The low levels of the bare nuclei of H₂S with one electron, SH₂¹⁷⁺

Nuclei 1–3, of charges 1, 16, 1, are fixed in the xy plane with R₁₂ = 2.5, R₂₃ = 2.5 and an angle of 92° at 2, which the x axis bisects. An electron in ℝ³, at distances r₁, r₂, r₃ from them, has H = −½Δ − 1/r₁ − 16/r₂ − 1/r₃ in atomic units. Which levels lie below −24.5, and in what order?

Bounds are rounded outwards (lower ones down, upper ones up). Gaps come from the printed bounds.

The point group C₂v makes the sites within {1,3} equivalent. Its 4 symmetry sectors are named here by a function that belongs to each, about the centroid, (s) being the invariant one. The second level of (s) is called 2(s). One s orbital on each of the 3 sites spans 2×(s) and (y), and the 9 p orbitals span 3×(s), 3×(y), 2×(z) and (yz).

Charge 16 alone has shells at −128, −32 and −128/9, and the others add −0.800 at its site. First-order perturbation theory within each shell is uncertified, and its states, described in brackets, needn't resemble the true ones. Matched to each sector's levels by rank, it puts 1(s) (1s) near −128.8, 2(s) (mostly 2p) near −32.84, 1(y) (2p) near −32.80, 1(z) (2p) near −32.80 and 3(s) (mostly 2s) near −32.76.

By Birman–Schwinger, the levels below −(7)²/2 are as many as the eigenvalues above 7 of Σ ZᵢPᵢₙ/n, where Zᵢ is site i's charge and Pᵢₙ projects on its shell n of Sturmians (hydrogen orbitals with exponent 7) in the inner product of −½Δ + 24.5. Past shell N, replacing 1/n by 0 can only lower that count, and by 1/(N+1) only raise it. The larger count is finite once 18/(N+1) < 7, from N = 2 on. Interval arithmetic gives these numbers of levels in each sector, and of states in all:
N | (s) | (y) | (z) | others | states | time
2 | 3 | 1 | 1 | 0 | 5 | 30 ms
So exactly 5 states, not counting spin, lie below −24.5.

Moving the exponent from 7 until a count changes encloses each level E.
level | N=4 (0.1 s) | N=8 (0.2 s) | N=15 (4.5 s) | functions | last gap/(−E)
1(s) | [−134.5, −127.9] | [−131.6, −127.9] | [−130.1, −127.9] | 1052 | 2%
2(s) | [−35.3, −31.9] | [−33.9, −32.0] | [−33.19, −32.66] | 1052 | 2%
3(s) | [−35.3, −31.9] | [−33.9, −32.0] | [−33.06, −32.30] | 1052 | 2%
1(y) | [−35.3, −31.9] | [−33.9, −32.0] | [−33.07, −32.31] | 988 | 2%
1(z) | [−35.3, −31.9] | [−33.9, −32.0] | [−33.06, −32.31] | 868 | 2%
Of 7 pairs of levels in different sectors, these columns order 2, 2 and 2. N = 15 proves 1(s) < (2(s), 1(y), 3(s), 1(z), not fully ordered).

The counts are also what Lehmann's method needs. If (H−λ)(H+24.5) is negative on the span of m independent trial functions of a sector, the top m of its counted levels lie above λ. With Ritz's upper bounds, even-tempered s, p, d and f Gaussians of that symmetry give
1(s) in [−128.8040, −128.7998], 2(s) in [−32.853, −32.841] and 3(s) in [−32.770, −32.758] (182 functions, 4.7 s);
1(y) in [−32.8100, −32.8010] (139 functions, 4.0 s);
1(z) in [−32.8054, −32.7963] (77 functions, 2.7 s).
Taking the better of each pair of bounds, 1(s) < 2(s) < (1(y), 1(z), overlapping) < 3(s).

The first excitation, to 2(s), costs between 95.9 and 96.0. Among the pairs of levels in different sectors that the first-order estimate orders, these bounds confirm 6 and reverse none.

With all lengths times 0.5, N = 15 gives 1(s) in [−130.2, −128.8], 2(s) in [−33.95, −33.60], 1(y) in [−33.68, −33.46], 1(z) in [−33.64, −33.42] and 3(s) in [−33.58, −33.24]. These enclosures don't show that any pair changes order.